H₄³⁺ as a rhombus, lowest π state: a lower bound from the local energy, built term by term

An electron moves around these fixed nuclei, with positions (x, y, z) in bohr:
  1: charge 1 at (1.74, 0, 0)
  2: charge 1 at (−1.74, 0, 0)
  3: charge 1 at (0, 1, 0)
  4: charge 1 at (0, −1, 0)
E is the lowest level that is odd in z. In atomic units, without the constant repulsion between the nuclei, H = −∇²/2 + V, where V is the sum over the nuclei of −(charge)/(distance from the nucleus). The lowest such state is χ = z times a positive function, as it has no nodes beyond those that its symmetry forces. Since ∇²χ = 0, ∇²(χf) = χΔf, where Δf = ∇²f + 2∇χ·∇f/χ.
A variational calculation with many Gaussians gives E ≈ −1.1986 (computed). The task is to prove a lower bound without a basis set.

Terms that are alike share a coefficient, and are written as sums:
  Σ is over all the nuclei
  Σ_A is over nuclei 1 and 2
  Σ_B is over nuclei 3 and 4
  Σ_K is over the pairs (1, 3), (1, 4), (2, 3) and (2, 4), 2.0 apart
  Σ_L is over the pair (3, 4), 2.0 apart
  Σ_T is over the triples (1, 3, 4) and (2, 3, 4)
Inside a sum, a, b and d are the electron's distances from the first, second and third nucleus. So |∇a| = 1 and Δa = 4/a, and c = ∇a·∇b is the cosine of the angle between the directions to the two nuclei. Also r² = x² + y² + z².

The local energy of φ = χ exp(−S) is
  W = Hφ/φ = V + ΔS/2 − |∇S|²/2.
For any state ψ of this symmetry, integration by parts gives ⟨ψ|H − W|ψ⟩ = ∫|∇ψ − ψ∇φ/φ|²/2 ≥ 0, so E ≥ inf W (Barta's inequality). Here S must be finite inside the region. It may have cusps, but no kink across a surface, which would add a delta function to W. W is concave in the coefficients of S, so optimizing them is a convex problem with one constraint for each configuration, and only a few constraints are active. Adding a multiple of f to S changes W at the rate Δf/2 − ∇S·∇f. It can raise the best bound by at most its coefficient times the sum of these rates, weighted by the active constraints' Lagrange multipliers. Limits are for ε → 0⁺. Where W diverges, the constraint is that its leading coefficient is not negative, and the rates are those of that coefficient. The rates use the printed coefficients. Multipliers and optimized values are only computed. The multipliers add up to 1, apart from those where W diverges, and negligible ones are left out. “Proved” means that W ≥ the bound was verified for all configurations by interval arithmetic on boxes, with 1/r as a coordinate far away, and with each pole bounded through its coefficient. Proved bounds are rounded down, and the gaps and their percentages come from the bounds and E as printed.

Start with S = α Σ_A(a) + β Σ_B(a), a product of orbitals on all the nuclei. W's poles at the nuclei must not be negative, so α ≥ 1/2 and β ≥ 1/2. But far away all the ∇a are parallel, so |∇S|² tends to at least 4, and the best bound is only −2. S needs each cusp only near its own nucleus.

Each new term comes from a scan of simple ones, with additive constants sized from the variational calculation. Every candidate in turn is added, with all the coefficients roughly optimized, and one is picked by how close its bound comes to the computed E, with a penalty for a long formula. The other candidates shown are sampled afterwards, favouring those that gain, but leaving out any that beat it or nearly tie. Pairs of the candidates shown are tried too, though some may be skipped. A pair is kept only if it looks clearly better than those tried that include the term picked and have no tiny coefficient. The search also tries dropping a term that it added earlier, or changing any additive constant in it. These tries are reported only when they are adopted.

Round 1. About 130 candidates are tried for a term γf, including these:
  f = √(3 + r²), Δf = 5/√(3 + r²) − r²/((3 + r²)√(3 + r²)).
  f = ln(0.7 Σ_A(exp(−0.6a)) + Σ_B(exp(−0.6a))).
  f = Σ_K(a/(a + b)), Δf = Σ_K(4/(a(a + b)) − 2(3 + c)/(a + b)² − 4a/(b(a + b)²) + 4a(1 + c)/(a + b)³).
  f = Σ_L(ab/(0.5 + a + b)), Δf = Σ_L(4a/(b(0.5 + a + b)) + 4b/(a(0.5 + a + b)) + 2c/(0.5 + a + b) − 2a(3 + c)/(0.5 + a + b)² − 2b(3 + c)/(0.5 + a + b)² + 4ab(1 + c)/(0.5 + a + b)³).
  f = y²/√(1 + r²), Δf = −9y²/((1 + r²)√(1 + r²)) + 3r²y²/((1 + r²)²√(1 + r²)) + 2/√(1 + r²).
  f = Σ_B(1/(1 + a²)), Δf = Σ_B(8a²/(1 + a²)³ − 10/(1 + a²)²).
With all the coefficients optimized again:
  f | best γ | bound
  √(3 + r²) | −1.3 | −1.293
  ln(0.7 Σ_A(exp(−0.6a)) + Σ_B(exp(−0.6a))) | −1.1 | −1.219
  Σ_K(a/(a + b)) | no gain (meaning under about 1% of what is left to gain)
  Σ_L(ab/(0.5 + a + b)) | 0.63 | −1.377
  y²/√(1 + r²) | no gain
  Σ_B(1/(1 + a²)) | no gain
Keep ln(0.7 Σ_A(exp(−0.6a)) + Σ_B(exp(−0.6a))), so that S = α Σ_A(a) + β Σ_B(a) + γ ln(0.7 Σ_A(exp(−0.6a)) + Σ_B(exp(−0.6a))).
With γ = −1.12, β = 0.135 and α = 0.22, E ≥ −1.22 is proved, which leaves a gap of 0.021 to the computed E.
At the optimum, the active constraints are:
  (1) (0, 0, 1.7), 2.0 from nuclei 3 and 4: multiplier 0.74
  (2) (2.9, 0, 0), 1.2 from nucleus 1: multiplier 0.13
  (3) (0, 2, 0), 1.0 from nucleus 3: multiplier 0.13

Round 2. About 110 candidates are tried for a term δf, including these:
  f = Σ_T(ln(a² + b² + d²)).
  f = ln(Σ(a)), for which, with m for the sum, ∇m = Σ((1)∇a), Δm = Σ(4/a) and Δf = Δm/m − |∇m|²/m².
  f = Σ_L((a − b)²), Δf = Σ_L(20 − 8a/b − 8b/a − 4c).
  f = x²/(3 + r²)², Δf = 2/(3 + r²)² − 36x²/(3 + r²)³ + 24r²x²/(3 + r²)⁴.
  f = Σ_K(ab/(a + b)), Δf = Σ_K(4a/(b(a + b)) + 4b/(a(a + b)) + 2c/(a + b) − 2a(3 + c)/(a + b)² − 2b(3 + c)/(a + b)² + 4ab(1 + c)/(a + b)³).
  f = Σ_A(√(10 + a²)), Δf = Σ_A(5/√(10 + a²) − a²/((10 + a²)√(10 + a²))).
  f = Σ_A(a²/(5 + a)), Δf = Σ_A(10/(5 + a) − 8a/(5 + a)² + 2a²/(5 + a)³).
With all the coefficients optimized again:
  f | rates at (1), (2), (3) | weighted sum | best δ | bound
  Σ_T(ln(a² + b² + d²)) | −0.039, −0.89, −0.51 | −0.21 | −0.025 | −1.2157
  ln(Σ(a)) | −0.029, −0.20, −0.085 | −0.059 | −0.14 | −1.2129
  Σ_L((a − b)²) | 1.03, 0.425, −5.33 | 0.12 | no gain
  x²/(3 + r²)² | 0.029, −0.016, 0.020 | 0.022 | 0.77 | −1.2153
  Σ_K(ab/(a + b)) | −0.035, −0.57, 0.24 | −0.069 | −0.025 | −1.2183
  Σ_A(√(10 + a²)) | 0.24, −0.47, −0.078 | 0.11 | 0.13 | −1.2049
  Σ_A(a²/(5 + a)) | 0.19, −0.41, −0.084 | 0.076 | 0.16 | −1.2064
Keep Σ_A(√(10 + a²)), so that S = α Σ_A(a) + β Σ_B(a) + γ ln(0.7 Σ_A(exp(−0.6a)) + Σ_B(exp(−0.6a))) + δ Σ_A(√(10 + a²)).
With δ = 0.134, γ = −1.21, β = 0.093 and α = 0.159, E ≥ −1.2051 is proved, which leaves a gap of 0.0065.
At the optimum, the active constraints are:
  (1) (0, 0, 1.24), 1.6 from nuclei 3 and 4: multiplier 0.593
  (2) (2.9, 0, 0), 1.2 from nucleus 1: multiplier 0.23
  (3) (4.8, 0, 0), 3.1 from nucleus 1: multiplier 0.17
  (4) (0, 2.1, 0), 1.1 from nucleus 3: multiplier 0.007

Round 3. About 90 candidates are tried for a term ηf, including these:
  f = ln(1 + r²), Δf = 10/(1 + r²) − 4r²/(1 + r²)².
  f = ln(Σ(1/(1 + a))), for which, with m for the sum, ∇m = Σ((−1/(1 + a)²)∇a), Δm = Σ(2/(1 + a)³ − 4/(a(1 + a)²)) and Δf = Δm/m − |∇m|²/m².
  f = Σ_K(ln(3 + (a − b)²)), Δf = Σ_K(8(a − b)/(a(3 + (a − b)²)) − 8(a − b)/(b(3 + (a − b)²)) + 4(1 − c)/(3 + (a − b)²) + 8(a − b)²(c − 1)/(3 + (a − b)²)²).
  f = ln(3 + r²), Δf = 10/(3 + r²) − 4r²/(3 + r²)².
  f = Σ_T(ln(a + b + d)).
  f = Σ_T(abd/(a + b + d)²).
With all the coefficients optimized again:
  f | rates at (1), (2), (3), (4) | weighted sum | best η | bound
  ln(1 + r²) | 0.58, −0.50, −0.44, −0.34 | 0.15 | 0.017 | −1.2040
  ln(Σ(1/(1 + a))) | −0.072, 0.092, 0.19, 0.029 | 0.011 | 0.052 | −1.2043
  Σ_K(ln(3 + (a − b)²)) | 0.91, −1.5, −0.40, −0.82 | 0.12 | 0.0098 | −1.2039
  ln(3 + r²) | 0.44, −0.38, −0.40, −0.19 | 0.10 | 0.051 | −1.2017
  Σ_T(ln(a + b + d)) | 0.36, −0.44, −0.45, −0.24 | 0.034 | 0.0091 | −1.2047
  Σ_T(abd/(a + b + d)²) | 0.033, −0.069, −0.22, 0.082 | −0.033 | −0.061 | −1.2034
Keep ln(3 + r²), so that S = α Σ_A(a) + β Σ_B(a) + γ ln(0.7 Σ_A(exp(−0.6a)) + Σ_B(exp(−0.6a))) + δ Σ_A(√(10 + a²)) + η ln(3 + r²).
With η = 0.05, δ = 0.175, γ = −1.27, β = 0.0648 and α = 0.1254, E ≥ −1.2019 is proved, which leaves a gap of 0.0033.
At the optimum, the active constraints are:
  (1) (1.29, 1.49, 0), 1.4 from nucleus 3: multiplier 0.47
  (2) (0, 0, 1.35), 1.7 from nuclei 3 and 4: multiplier 0.33
  (3) (0, 0, 4.1), 4.2 from nuclei 3 and 4: multiplier 0.2

Round 4. About 90 candidates are tried for a term ζf, including these:
  f = Σ_K(ab/(a + b)).
  f = Σ_L(ln(a + b)), Δf = Σ_L(4/(a(a + b)) + 4/(b(a + b)) − 2(1 + c)/(a + b)²).
  f = Σ_L(ab/(5 + a + b)), Δf = Σ_L(4a/(b(5 + a + b)) + 4b/(a(5 + a + b)) + 2c/(5 + a + b) − 2a(3 + c)/(5 + a + b)² − 2b(3 + c)/(5 + a + b)² + 4ab(1 + c)/(5 + a + b)³).
  f = Σ_K(ln(a + b)), Δf = Σ_K(4/(a(a + b)) + 4/(b(a + b)) − 2(1 + c)/(a + b)²).
  f = ln(2 Σ_A(exp(−a)) + Σ_B(exp(−a))).
  f = Σ_K(ln(3 + (a − b)²)).
With all the coefficients optimized again:
  f | rates at (1), (2), (3) | weighted sum | best ζ | bound
  Σ_K(ab/(a + b)) | 0.26, 0.49, −1.7 | −0.056 | −0.0040 | −1.2016
  Σ_L(ln(a + b)) | −0.067, 0.13, −0.23 | −0.035 | −0.012 | −1.2014
  Σ_L(ab/(5 + a + b)) | 0.106, 0.117, −0.362 | 0.016 | 0.038 | −1.2012
  Σ_K(ln(a + b)) | −0.0031, 0.35, −0.87 | −0.060 | −0.016 | −1.2011
  ln(2 Σ_A(exp(−a)) + Σ_B(exp(−a))) | −0.22, −0.10, 0.88 | 0.040 | 0.053 | −1.2009
  Σ_K(ln(3 + (a − b)²)) | −0.33, 0.91, 0.29 | 0.20 | 0.0082 | −1.2003
Keep Σ_K(ln(3 + (a − b)²)), so that S = α Σ_A(a) + β Σ_B(a) + γ ln(0.7 Σ_A(exp(−0.6a)) + Σ_B(exp(−0.6a))) + δ Σ_A(√(10 + a²)) + η ln(3 + r²) + ζ Σ_K(ln(3 + (a − b)²)).
With ζ = 0.0082, η = 0.07, δ = 0.18, γ = −1.371, β = 0.03823 and α = 0.1127, E ≥ −1.20032 is proved, which leaves a gap of 0.0017.
At the optimum, the active constraints are:
  (1) (1.21, 0, 1.35), 1.5 from nucleus 1: multiplier 0.28
  (2) (1.04, 1.7, 0), 1.3 from nucleus 3: multiplier 0.26
  (3) (0, 0, 3.6), 3.7 from nuclei 3 and 4: multiplier 0.23
  (4) (0, 0.46, 1.14), 1.3 from nucleus 3: multiplier 0.17
  (5) (1.6, 1.3, 0), 1.3 from nucleus 1: multiplier 0.04
  (6) (0, 0, 0), 1.0 from nuclei 3 and 4: multiplier 0.02

Round 5. About 80 candidates are tried for a term κf, including these:
  f = Σ_K(ln(a² + b²)), Δf = Σ_K(20/(a² + b²) − 4a²/(a² + b²)² − 4b²/(a² + b²)² − 8abc/(a² + b²)²).
  f = ln(Σ(1/(5 + a²))), for which, with m for the sum, ∇m = Σ((−2a/(5 + a²)²)∇a), Δm = Σ(8a²/(5 + a²)³ − 10/(5 + a²)²) and Δf = Δm/m − |∇m|²/m².
  f = Σ_K((a − b)³), Δf = Σ_K(−12a²/b + 48a + 12b²/a − 48b − 12ac + 12bc).
  f = Σ_T(abd/(a + b + d)³).
  f = z²/(10 + r²), Δf = 6/(10 + r²) − 18z²/(10 + r²)² + 8r²z²/(10 + r²)³.
  f = Σ_K((a − b)⁴), Δf = Σ_K(16(a − b)³/a − 16(a − b)³/b + 24(1 − c)(a − b)²).
  f = Σ_K(ln(1 + (a − b)²)), Δf = Σ_K(8(a − b)/(a(1 + (a − b)²)) − 8(a − b)/(b(1 + (a − b)²)) + 4(1 − c)/(1 + (a − b)²) + 8(a − b)²(c − 1)/(1 + (a − b)²)²).
With all the coefficients optimized again:
  f | rates at (1), (2), (3), (4), (5), (6) | weighted sum | best κ | bound
  Σ_K(ln(a² + b²)) | 0.109, −0.256, −1.73, 1.58, 0.00985, 7.95 | −0.0059 | no gain
  ln(Σ(1/(5 + a²))) | −0.077, −0.072, 0.32, −0.21, −0.10, −0.60 | −0.018 | −0.030 | −1.19996
  Σ_K((a − b)³) | −2.7, −7.4, 0.87, 6.0, −3.9, 12 | −1.4 | −0.000052 | −1.20022
  Σ_T(abd/(a + b + d)³) | −0.0049, 0.0039, −0.00080, −0.0087, 0.0021, −0.033 | −0.0026 | −0.073 | −1.20015
  z²/(10 + r²) | −0.0086, 0.21, −0.22, 0.022, 0.21, 0.30 | 0.020 | 0.0036 | −1.20023
  Σ_K((a − b)⁴) | 7.1, −28, 0.45, 9.6, −30, 21 | −4.3 | −0.000049 | −1.20016
  Σ_K(ln(1 + (a − b)²)) | −0.98, −0.87, 0.96, 0.94, −0.69, −1.7 | −0.18 | −0.00038 | −1.20022
Keep ln(Σ(1/(5 + a²))), so that S = α Σ_A(a) + β Σ_B(a) + γ ln(0.7 Σ_A(exp(−0.6a)) + Σ_B(exp(−0.6a))) + δ Σ_A(√(10 + a²)) + η ln(3 + r²) + ζ Σ_K(ln(3 + (a − b)²)) + κ ln(Σ(1/(5 + a²))).
With κ = −0.03, ζ = 0.008, η = 0.05, δ = 0.169, γ = −1.322, β = 0.0521 and α = 0.1201, E ≥ −1.19999 is proved, which leaves a gap of 0.0014.
At the optimum, the active constraints are:
  (1) (0, 0.3, 2.5), 2.6 from nucleus 3: multiplier 0.47
  (2) (1.75, 1.19, 0), 1.2 from nucleus 1: multiplier 0.27
  (3) (0.8, 2, 0), 1.3 from nucleus 3: multiplier 0.11
  (4) (0, 0, 0), 1.0 from nuclei 3 and 4: multiplier 0.1
  (5) (0, 0.4, 1.3), 1.4 from nucleus 3: multiplier 0.04
  (6) (1.2, 0, 1.5), 1.6 from nucleus 1: multiplier 0.01

Round 6. About 70 candidates are tried for a term νf, including these:
  f = Σ_A(1/(3 + a²)), Δf = Σ_A(8a²/(3 + a²)³ − 10/(3 + a²)²).
  f = x²/(1 + r²), Δf = 2/(1 + r²) − 18x²/(1 + r²)² + 8r²x²/(1 + r²)³.
  f = Σ_L(ln(10 + (a − b)²)), Δf = Σ_L(8(a − b)/(a(10 + (a − b)²)) − 8(a − b)/(b(10 + (a − b)²)) + 4(1 − c)/(10 + (a − b)²) + 8(a − b)²(c − 1)/(10 + (a − b)²)²).
  f = Σ_K(ln(a² + b²)).
  f = x²/(1 + r²)², Δf = 2/(1 + r²)² − 36x²/(1 + r²)³ + 24r²x²/(1 + r²)⁴.
With all the coefficients optimized again:
  f | rates at (1), (2), (3), (4), (5), (6) | weighted sum | best ν | bound
  Σ_A(1/(3 + a²)) | 0.055, −0.073, 0.045, −0.16, 0.0038, −0.0038 | −0.0048 | −0.030 | −1.19982
  x²/(1 + r²) | 0.14, −0.44, 0.041, 1, 0.35, −0.15 | 0.064 | 0.0050 | −1.19983
  Σ_L(ln(10 + (a − b)²)) | 0.051, −0.080, −0.26, 0.40, 0.095, 0.085 | 0.018 | 0.0039 | −1.19992
  Σ_K(ln(a² + b²)) | −1.4, −0.11, −0.86, 7.9, 0.95, −0.29 | 0.043 | no gain
  x²/(1 + r²)² | 0.019, −0.039, 0.017, 1, 0.12, −0.013 | 0.10 | 0.0054 | −1.19969
Keep x²/(1 + r²)², so that S = α Σ_A(a) + β Σ_B(a) + γ ln(0.7 Σ_A(exp(−0.6a)) + Σ_B(exp(−0.6a))) + δ Σ_A(√(10 + a²)) + η ln(3 + r²) + ζ Σ_K(ln(3 + (a − b)²)) + κ ln(Σ(1/(5 + a²))) + νx²/(1 + r²)².
With ν = 0.0054, κ = −0.03, ζ = 0.0075, η = 0.047, δ = 0.17, γ = −1.3163, β = 0.0532 and α = 0.12085, E ≥ −1.19974 is proved, which leaves a gap of 0.0011.

In all, S = 0.12085 Σ_A(a) + 0.0532 Σ_B(a) − 1.3163 ln(0.7 Σ_A(exp(−0.6a)) + Σ_B(exp(−0.6a))) + 0.17 Σ_A(√(10 + a²)) + 0.047 ln(3 + r²) + 0.0075 Σ_K(ln(3 + (a − b)²)) − 0.03 ln(Σ(1/(5 + a²))) + 0.0054x²/(1 + r²)²
gives E ≥ −1.19974. The gap is 0.095% of the binding energy, −E.